Certified correlations of the spin-½ compass sawtooth chain

Each cell n ∈ ℤ has spins aₙ and bₙ of length ½ (ħ = 1), and

H = Σₙ [aˣₙbˣₙ + bˣₙaˣₙ₊₁ + 2 aᶻₙaᶻₙ₊₁].

Bound the mean of O = aˣₙaˣₙ₊₂, averaged over n, in every ground state, and then other correlations.

Bounds are rounded outwards (lower ones down, upper ones up). Widths come from the printed bounds.

The spectrum of O runs from −0.25 to 0.25. A matrix-product state of bond dimension χ = 48 has energy at most U = −0.6366 per cell. A ground state of H is a trial state for H + tΣₙO, so if that operator's energy is at least L(t), then t⟨O⟩ ≥ L(t) − U.

For t = 0.25, that operator is the sum of the translates of

K = 0.391 aˣ₁bˣ₁ + 0.609 aˣ₂bˣ₂ + 0.609 bˣ₁aˣ₂ + 0.391 bˣ₂aˣ₃ + aᶻ₁aᶻ₂ + aᶻ₂aᶻ₃ + 0.25 aˣ₁aˣ₃.

The sectors of K begin at −0.6283 for even parity under Π(−1)^(s − m) and −0.6283 for odd. So ⟨O⟩ ≥ (−0.629 + 0.6366)/0.25 ≥ 0.030.

For t = −2, take

K = 0.42 aˣ₁bˣ₁ + 0.58 aˣ₂bˣ₂ + 0.58 bˣ₁aˣ₂ + 0.42 bˣ₂aˣ₃ + aᶻ₁aᶻ₂ + aᶻ₂aᶻ₃ − 2 aˣ₁aˣ₃.

The sectors of K begin at −1.0774 for even parity and −1.0774 for odd. So ⟨O⟩ ≤ (−1.078 + 0.6366)/(−2) ≤ 0.221.

Averaged over translations, any state's density matrix on the consecutive sites a₁, b₁, a₂, b₂, a₃, b₃, a₄, b₄ (written a₁…b₄) has equal marginals on its first and last six spins. Minimizing the energy over all such matrices, at round values of t picked with hindsight from the optimization below, gives:

t | L(t) | ⟨O⟩
−1 | −0.828 | ≤ 0.192
−0.5 | −0.731 | ≤ 0.189
−0.2 | −0.6809 | ≤ 0.222
0.2 | −0.6313 | ≥ 0.026
0.5 | −0.611 | ≥ 0.051
1 | −0.671 | ≥ −0.035

With t optimized for each side, and shown rounded, the interval closes as follows. Each row rests on separate certificates, which are not printed. Widths are fractions of the operator's spectral range.

best cluster tried of each length, by L(0) | L(0) | best t (lower, upper) | ⟨O⟩ | width | time
a₁…a₃ | −0.667 | 0.39, −1.4 | 0.051 to 0.220 | 34% | 0.04 s
a₁…b₃ | −0.667 | 0.39, −1.4 | 0.051 to 0.220 | 34% | 0.06 s
a₁…a₄ | −0.654 | 0.44, −0.61 | 0.052 to 0.187 | 27% | 0.2 s
a₁…b₄ | −0.654 | 0.44, −0.61 | 0.052 to 0.187 | 27% | 2 s

Without any U, a₁…b₄ allows −0.25 to 0.25; with U = −0.62499 (χ = 1), 0.029 to 0.203.

The same method bounds other means. The last two columns, from the density matrix that gives L(0) and from the trial state, are uncertified.

operator | spectral range | proved on a₁…b₄ | width | at L(0) | trial state
aˣₙbˣₙ | 0.5 | −0.209 to −0.110 | 20% | −0.163 | −0.159
aᶻₙaᶻₙ₊₁ | 0.5 | −0.209 to −0.110 | 20% | −0.163 | −0.159
aᶻₙbᶻₙ | 0.5 | −0.108 to 0.108 | 43% | 0.000 | 0.000
aʸₙbʸₙ | 0.5 | −0.058 to 0.058 | 23% | 0.000 | 0.000
aˣₙaˣₙ₊₁ | 0.5 | 0.079 to 0.206 | 25% | 0.151 | 0.135
aʸₙaʸₙ₊₁ | 0.5 | 0.023 to 0.104 | 16% | 0.068 | 0.053
bˣₙbˣₙ₊₁ | 0.5 | 0.195 to 0.25 | 11% | 0.250 | 0.250
aˣₙaˣₙ₊₂ | 0.5 | 0.052 to 0.187 | 27% | 0.125 | 0.108
aᶻₙaᶻₙ₊₂ | 0.5 | 0.079 to 0.206 | 25% | 0.151 | 0.135

The signs of ⟨aᶻₙbᶻₙ⟩ and ⟨aʸₙbʸₙ⟩ stay open.